Is Seidl's plan optimal for three particles with a Gaussian repulsion?

On a continuous line, the unit cells from x = 0 to 12 have constant densities ρ = A 0.15, B 0.2, C 0.2, D 0.3, E 0.35, F 0.5, G 0.35, H 0.3, J 0.2, K 0.2, L 0.15, M 0.1. Pairs at distance d repel with w = exp(−d²/72.25). V is the least mean repulsion of any plan, a joint distribution of the 3 positions with density ρ.

Bounds on V are rounded outwards (lower ones down, upper ones up), and percentages come from the printed numbers. Numbers after “at least” are rounded down, and those after “within” up, as is the constant κ.

With ∫xρ = 17.1 and ∫x²ρ = 121.800, the mean d² of a pair is at most (121.800 − 292.41/3) = 24.33, which would need a fixed centre of mass. As w is falling and convex in d², V ≥ 2.142.

The running totals of ρ are 0.15, 0.35, 0.55, 0.85, 1.2, 1.7, 2.05, 2.35, 2.55, 2.75, 2.9, 3. Seidl's plan puts particles where they reach t, t + 1 and t + 2, for t uniform in (0, 1), moving linearly through
t | positions | repulsion, at the unrounded positions
0 | 0, 4.43, 6.86 | 2.206
0.05 | 0.33, 4.57, 7 | 2.242
0.15 | 1, 4.86, 7.33 | 2.307
0.2 | 1.25, 5, 7.5 | 2.323
0.35 | 2, 5.3, 8 | 2.372
0.55 | 3, 5.7, 9 | 2.372
0.7 | 3.5, 6, 9.75 | 2.323
0.75 | 3.67, 6.14, 10 | 2.307
0.85 | 4, 6.43, 10.67 | 2.242
0.9 | 4.14, 6.57, 11 | 2.206
1 | 4.43, 6.86, 12 | 2.067
Integrating over t gives V ≤ 2.3011723. The plan would be optimal if w were convex in d, but w is concave below d ≈ 6.01. The tangent at d = 9.53 stays under w down to 0, and using it on that stretch makes w convex and gives V ≥ 2.0439158. The two differ because neighbours come within 2.43.

A plan on cell centres becomes a continuous one, with the same distances, when all particles slide together across their cells. This one gives V ≤ 2.2539:
probability | cells | d | repulsion, rounded
0.15 | AGH | 6, 7, 1 | 0.6076 + 0.5075 + 0.9863 = 2.1014
0.025 | BFJ | 4, 7, 3 | 0.8014 + 0.5075 + 0.8829 = 2.1918
0.025 | BGG | 5, 5, 0 | 0.7075 + 0.7075 + 1.0000 = 2.4150
0.15 | BGH | 5, 6, 1 | 0.7075 + 0.6076 + 0.9863 = 2.3014
0.2 | CFK | 3, 7, 4 | 0.8829 + 0.5075 + 0.8014 = 2.1918
0.1 | DEL | 1, 7, 6 | 0.9863 + 0.5075 + 0.6076 = 2.1014
0.175 | DFJ | 2, 5, 3 | 0.9461 + 0.7075 + 0.8829 = 2.5365
0.025 | DFL | 2, 7, 5 | 0.9461 + 0.5075 + 0.7075 = 2.1611
0.025 | EEL | 0, 6, 6 | 1.0000 + 0.6076 + 0.6076 = 2.2152
0.1 | EEM | 0, 7, 7 | 1.0000 + 0.5075 + 0.5075 = 2.0150
0.025 | FFF | 0, 0, 0 | 1.0000 + 1.0000 + 1.0000 = 3.0000

For a lower bound, take any plan and round each coordinate up or down at random, independently and without bias, to a mesh of spacing h. That adds a variance of h²/6 on average, so if w″ ≤ κ the repulsion rises by at most κh²/6 for each pair, or κh²/2 in all. Here w″ peaks at d² = 108.375, and κ = 0.0124 suffices. Whatever the plan, each cell's weight goes equally to its ends, giving node occupations m. So for any potential u on the nodes, the rounded plan costs at least the mesh bound, Σmu + min(repulsion − Σu), minimized over all their configurations. For h = 1, with an optimal u rounded:
x = 0, 1, 2, 3, 4, 5, 6, 7, 8, 9, 10, 11, 12: m = 0.075, 0.175, 0.2, 0.25, 0.325, 0.425, 0.425, 0.325, 0.25, 0.2, 0.175, 0.125, 0.05; u = 0.142, 0.3421, 0.536, 0.7174, 0.8575, 0.9438, 0.9619, 0.8841, 0.7523, 0.5889, 0.395, 0.1952, 0
Rounded down, Σmu is 2.13239 and the minimum is 0.10485, with particles at 0, 7 and 7.

Finer meshes, with upper bounds from sliding plans across cells of side h (the best of which stands for V in gap/V), give
h | nodes | mesh bound | κh²/2, rounded up | V ≥ | V ≤ | gap/V | time
1 | 13 | 2.2372 | 0.0062 | 2.2310 | 2.2539 | 1.0% | 0.02 s
1/2 | 25 | 2.2434 | 0.0016 | 2.2418 | 2.2477 | 0.26% | 0.02 s
1/4 | 49 | 2.24507 | 0.00039 | 2.24468 | 2.24613 | 0.065% | 0.05 s
1/8 | 97 | 2.24545 | 0.00010 | 2.24535 | 2.24573 | 0.017% | 0.2 s
1/16 | 193 | 2.245558 | 0.000025 | 2.245533 | 2.245626 | 0.0041% | 1 s
1/32 | 385 | 2.2455840 | 0.0000061 | 2.2455779 | 2.2456008 | 0.0010% | 7 s

In the finest mesh plan, particles can coincide, and the centre of mass has variance 0.40, against 1.2 in Seidl's. A particle's mean distance to its nearest neighbour, by its cell, is (uncertified)
cell | A | B | C | D | E | F | G | H | J | K | L | M
Seidl's plan | 4.14 | 3.59 | 3.00 | 2.53 | 2.44 | 2.70 | 2.44 | 2.53 | 3.00 | 3.59 | 4.14 | 4.79
mesh plan | 6.21 | 4.71 | 3.19 | 1.59 | 0.55 | 1.92 | 0.93 | 1.07 | 2.74 | 4.25 | 5.65 | 6.99

The best of these bounds are 2.2455779 ≤ V ≤ 2.2456008, so Seidl's plan is too high by at least 2.4%. Changing the range in w = exp(−d²/s), and taking the better of the mesh h = 1/16 and the bounds from Seidl's plan:
s | V ≥ | V ≤ | Seidl's plan | which is
6.25 | 0.46404 | 0.46428 | 0.46428 | within 0.052%, but not proved optimal
25 | 1.4962 | 1.4964 | 1.5313 | too high by at least 2.3%
182.25 | 2.65038 | 2.65044 | 2.68768 | too high by at least 1.4%
650.25 | 2.8923 | 2.8924 | 2.9071 | too high by at least 0.50%